Is there a complete gap above band 1 of a centred rectangular lattice with plane group c2mm?

An atom in the infinite continuum has H = −∇² + V with

V = 5 cos x cos y − 2.5 cos 2y.

The coordinates are the phases bᵢ·r of the conventional cell's reciprocal basis, so ∇² = ∂x² + 2∂y², with energies in units of ħ²b₁²/2m. Reciprocal vectors G = (h, j) have integer entries with h + j even, and |G|² = h² + 2j². Bound Δ = min E₂(k) − max E₁(k), over the whole Brillouin zone of the primitive cell.

Bounds are rounded outwards (lower ones down, upper ones up), and squared distances are rounded up. Percentages and bounds on Δ come from the printed numbers, unless marked “before rounding” or “by slope”.

Term by term, V ≥ v = −(5×1 + 2.5×1) = −7.5. Treated as separate oscillators (uncertified), the wells give Δ ≈ 3.2.

well at (in units of π) | per primitive cell | V | curvatures κ | quanta √(2κ) | lowest level
(0, 1) | 1 | −7.50 | 5.00, 30.0 | 3.16, 7.75 | −2.05

Symmetry and time reversal leave 1/4 of the zone, a quadrilateral with corners Γ = (0, 0), (1, 0), (1, 1/4) and (0, 3/4), where |k|² ≤ 9/8. Plane waves up to a cutoff give upper bounds. On the rest H(k) ≥ d(G) = (|G| − |k|max)² − 7.5. If every d exceeds 0.3, subtracting Σ V|G⟩⟨G|V/(d − 0.3) over them (Schur) gives a lower matrix, whose levels below 0.3 are lower bounds at every k. Where a coarse search puts the edges, the two matrices give:

G² up to | waves | least d | E₁ at (1, 0) | E₂ at (1, 0)
8 | 9 | (√11 − 1.06)² − 7.5 ≈ −2.4 | ≤ −2.15, no lower bound | ≤ 0.42, no lower bound
19 | 23 | (√24 − 1.06)² − 7.5 ≈ 7.2 | [−2.634, −2.593] | [−0.345, −0.266]
44 | 51 | (√48 − 1.06)² − 7.5 ≈ 26.9 | [−2.60959, −2.60911] | [−0.29989, −0.29954]
88 | 99 | (√96 − 1.06)² − 7.5 ≈ 68.9 | [−2.60939, −2.60938] | [−0.29976, −0.29975]

With 99 waves, the symmetry points and corners show that Δ ≤ −0.29 + 2.61 = 2.32:

k | levels for V = 0 | E₁ | E₂
Γ | 0, 3 (×4) | [−2.71, −2.70] | [0.21, 0.22]
(1/2, 1/2) | 3/4 (×2) | [−2.66, −2.65] | [−0.09, −0.08]
(1, 0) | 1 (×2) | [−2.61, −2.60] | [−0.30, −0.29]
(1, 1/4) | 9/8 (×3) | [−2.63, −2.62] | [−0.24, −0.23]

In between, use that H(k) − |k|² is affine in k. Cut the domain into six cells and freeze the lowest state of each centre. Its energy is at least E₁ and convex in k, so the corners prove E₁ ≤ −2.34:

corners | top Ritz value there
Γ, (1/2, 0), (1/2, 1/8) | −2.60, −2.62, −2.61
Γ, (1/2, 1/8), (1/2, 1/2) | −2.52, −2.62, −2.44
Γ, (1/2, 1/2), (0, 3/4) | −2.34, −2.52, −2.37
(1/2, 0), (1, 0), (1/2, 1/8) | −2.62, −2.47, −2.61
(1/2, 1/8), (1, 0), (1, 1/4) | −2.53, −2.54, −2.55
(1/2, 1/8), (1, 1/4), (1/2, 1/2) | −2.56, −2.49, −2.54

For E₂, cut the domain afresh, and in each cell add to the lower matrix a large multiple of the projector on the centre's lowest state. That has rank one, so the least eigenvalue μ is still at most E₂. For any point c, μ − |k − c|² is concave in k, so its least value at the corners bounds the whole cell. With rounded entries this gives E₂ ≥ −0.43:

corners | μ there | c | squared distance to c | least difference
Γ, (1/2, 0), (1/2, 1/8) | 0.12, −0.11, −0.12 | (0.48, 0.08) | 0.25, 0.02, 0.01 | −0.13
Γ, (1/2, 1/8), (1/2, 1/2) | 0.11, −0.11, −0.15 | (0.34, 0.34) | 0.35, 0.12, 0.08 | −0.24
Γ, (1/2, 1/2), (0, 3/4) | 0.18, −0.21, −0.26 | (0.1, 0.52) | 0.56, 0.17, 0.12 | −0.38
(1/2, 0), (1, 0), (1/2, 1/8) | −0.12, −0.43, −0.12 | (1, 0) | 0.25, 0, 0.29 | −0.43
(1/2, 1/8), (1, 0), (1, 1/4) | −0.21, −0.34, −0.28 | (0.88, 0.06) | 0.16, 0.03, 0.09 | −0.37
(1/2, 1/8), (1, 1/4), (1/2, 1/2) | −0.13, −0.36, −0.10 | (0.92, 0.29) | 0.24, 0.01, 0.27 | −0.37

Conversely, E₁ ≥ −2.60939 at (1, 0) and E₂ ≤ −0.29975 there too, so Δ ≤ 2.30964. The slack is the distance to that, as a share of its size. Now bisect the worst cell repeatedly, each half keeping its parent's bound if that is better. Here the corner values and distances aren't rounded. For comparison, the last column uses only that √(E + 7.5) has slope at most 1 in k, with at least as many cells.

cells | max E₁ ≤ | min E₂ ≥ | Δ ≥ | slack | time | Δ ≥, by slope
2 + 2 | −2.17 | −0.86 | 1.31 | 43% | 17 ms | −4.21
6 + 6 | −2.34 | −0.43 | 1.91 | 17% | 69 ms | −2.39
24 + 24 | −2.574 | −0.303 | 2.271 | 1.7% | 0.3 s | 0.09
100 + 100 | −2.60907 | −0.29976 | 2.30931 | 0.014% | 1.3 s | 1.38

So 2.30931 ≤ Δ ≤ 2.30964, and the gap is complete. Before rounding, the cutoff's uncertainty in the two levels behind the upper bound makes up under 1% of this interval. Discarding the cells whose bounds rule them out puts the maximum within 0.36 of (1, 0) and the minimum within 0.00052 of (1, 0), up to symmetry. The oscillator estimate is about 1.4 times the gap.

The same proof at other depths gives:

V scaled by | max E₁ | min E₂ | Δ
0.25 | [0.55, 0.56] | [0.93, 0.94] | [0.37, 0.39]
0.5 | [−0.37, −0.35] | [0.70, 0.71] | [1.05, 1.08]
0.75 | [−1.44, −1.42] | [0.29, 0.30] | [1.71, 1.74]
1 | [−2.60939, −2.60907] | [−0.29976, −0.29975] | [2.30931, 2.30964]